Enclosing the natural occupation numbers of imidazo[1,2-a]pyridine

Imidazo[1,2-a]pyridine, C₇H₆N₂, has the SMILES c1ccn2ccnc2c1, whose order numbers its heavy atoms. It is held planar, with these (y, z) in Å: C1 (−0.91, −1.91), C2 (0.52, −1.95), C3 (1.24, −0.79), N4 (0.58, 0.42), C5 (1.05, 1.72), C6 (−0.08, 2.51), N7 (−1.23, 1.77), C8 (−0.83, 0.50), C9 (−1.57, −0.70). Hydrogens lie on the outer bisectors, with C–H = 1.09 Å. Ĥ is the Coulomb Hamiltonian of 8 of its 10 valence π electrons (54 electrons in all are frozen) in 8 orbitals: π₂² π₃² π₄² π₅² of Hartree–Fock (RHF) in 6-31G, and the 4 virtual π combinations closest to the STO-3G space. Its rounded integrals define a finite-basis problem, not the continuum one. Energies are in mEh, with totals counted from E(RHF) = −377.285 Eh. The Fock levels are π₂ −471, π₃ −442 (26% on C9), π₄ −333 (26% on C6), π₅ −287 (27% on C5), π₆ 175 (25% each on C3 and C9), π₇ 220 (25% each on C2 and C8), π₈ 332 (38% on C6) and π₉ 418 (22% on C9). Percentages are uncertified weights of orbitals on atoms and, below, of vectors in excitations i → a of the RHF determinant (only the largest are listed).

ψ is the lowest of 1764 ¹A′ states (in Cs), and n₁ ≥ … ≥ n₈ are the eigenvalues of its spin-summed one-electron density matrix. Given sharp floors L under its energy and β under the next level, bound them from the energies E and occupations of trial states φ: configuration interaction truncated by excitation rank. Bounds are rounded outwards. Widths are taken from the printed bounds; other table entries, intermediate steps and diagnostics use unrounded values.

As an exception, sums of occupations come from their rounded bounds. The margin (±) from Weyl's inequality is rounded up.

The second ¹A′ level (26% π₅ → π₇), rounded down, is β = 152. A verified Cholesky factorization of Ĥ − β plus a rank-one term proves that only ψ lies below it (this step needs the whole matrix, and is not timed below). A converged Temple bound gives L ≈ −86.7993. By Eckart, the angle between φ and ψ has sin²θ ≤ (E − L)/(β − L). Half of any orbital's occupation is a probability, sin²α, and no measurement separates two states by more than their angle, so α moves by at most θ. By min–max this holds for each n_k.

CISD lies 6.7846 above L, so θ ≤ arcsin √(6.7846/238.799) ≈ 0.1694. Its n₅ = 0.0702 has α = 0.1884, so ψ's lies between 2 sin²(0.1884 − θ) and 2 sin²(0.1884 + θ), in [0.0007, 0.2454]. Its n₄ = 1.9292 has α = 1.3815, so ψ's lies between 2 sin²(1.3815 − θ) and 2 sin²(1.3815 + θ), in [1.753, 2]. Weyl's inequality with the trace distance gives only n₅ = 0.0702 ± 0.338, which does not even prove it positive. The last column divides by the uncertified true n₅ = 0.0888.
φ | dimension | ms to find φ | E − L | θ ≤ | true θ (uncertified) | n₄ of φ | of ψ | n₅ of φ | of ψ | width/n₅
RHF | 1 | <0.1 | 86.8 | 0.648 | 0.34 | 2 | [1.273, 2] | 0 | [0, 0.727] | 8.2
CISD | 153 | 3 | 6.78 | 0.170 | 0.078 | 1.9292 | [1.753, 2] | 0.0702 | [0.0007, 0.2454] | 2.8
CISDT | 569 | 38 | 5.56 | 0.154 | 0.067 | 1.9258 | [1.768, 1.997] | 0.0734 | [0.003, 0.230] | 2.6
CISDTQ | 1195 | 300 | 0.192 | 0.0284 | 0.0098 | 1.9111 | [1.886, 1.933] | 0.0880 | [0.066, 0.113] | 0.53
CISDTQ5 | 1611 | 870 | 0.127 | 0.0231 | 0.0076 | 1.9108 | [1.890, 1.929] | 0.0882 | [0.070, 0.109] | 0.44
CISDTQ56 | 1747 | 1300 | 0.00137 | 0.00240 | 0.00068 | 1.9103 | [1.9083, 1.9123] | 0.0888 | [0.0867, 0.0908] | 0.046

With CISDTQ56's θ ≤ 0.00240:
occupation | φ's natural orbital | in φ | α | in ψ
n₁ | 62% π₃ | 1.9628 | 1.4340 | [1.9615, 1.9642]
n₂ | 64% π₂ | 1.9562 | 1.4222 | [1.9547, 1.9576]
n₃ | 84% π₄ | 1.9384 | 1.3944 | [1.9367, 1.9401]
n₄ | 85% π₅ | 1.9103 | 1.3574 | [1.9083, 1.9123]
n₅ | 99% π₆ | 0.0888 | 0.2122 | [0.0867, 0.0908]
n₆ | 98% π₇ | 0.0670 | 0.1840 | [0.0652, 0.0688]
n₇ | 100% π₈ | 0.0446 | 0.1498 | [0.0431, 0.0460]
n₈ | 98% π₉ | 0.0320 | 0.1269 | [0.0308, 0.0333]

The weak occupations, from n₅ on, add up to [0.225, 0.239], while 8 less the others gives [0.225, 0.239]. Between 0.02 and 1.98, a common rule for choosing active orbitals, lie n₁ to n₈, and provably no others. Lowering L by 0.1 would widen n₅ to [0.072, 0.107], by 1 to [0.043, 0.150] and by 10 to [0.0002, 0.3239].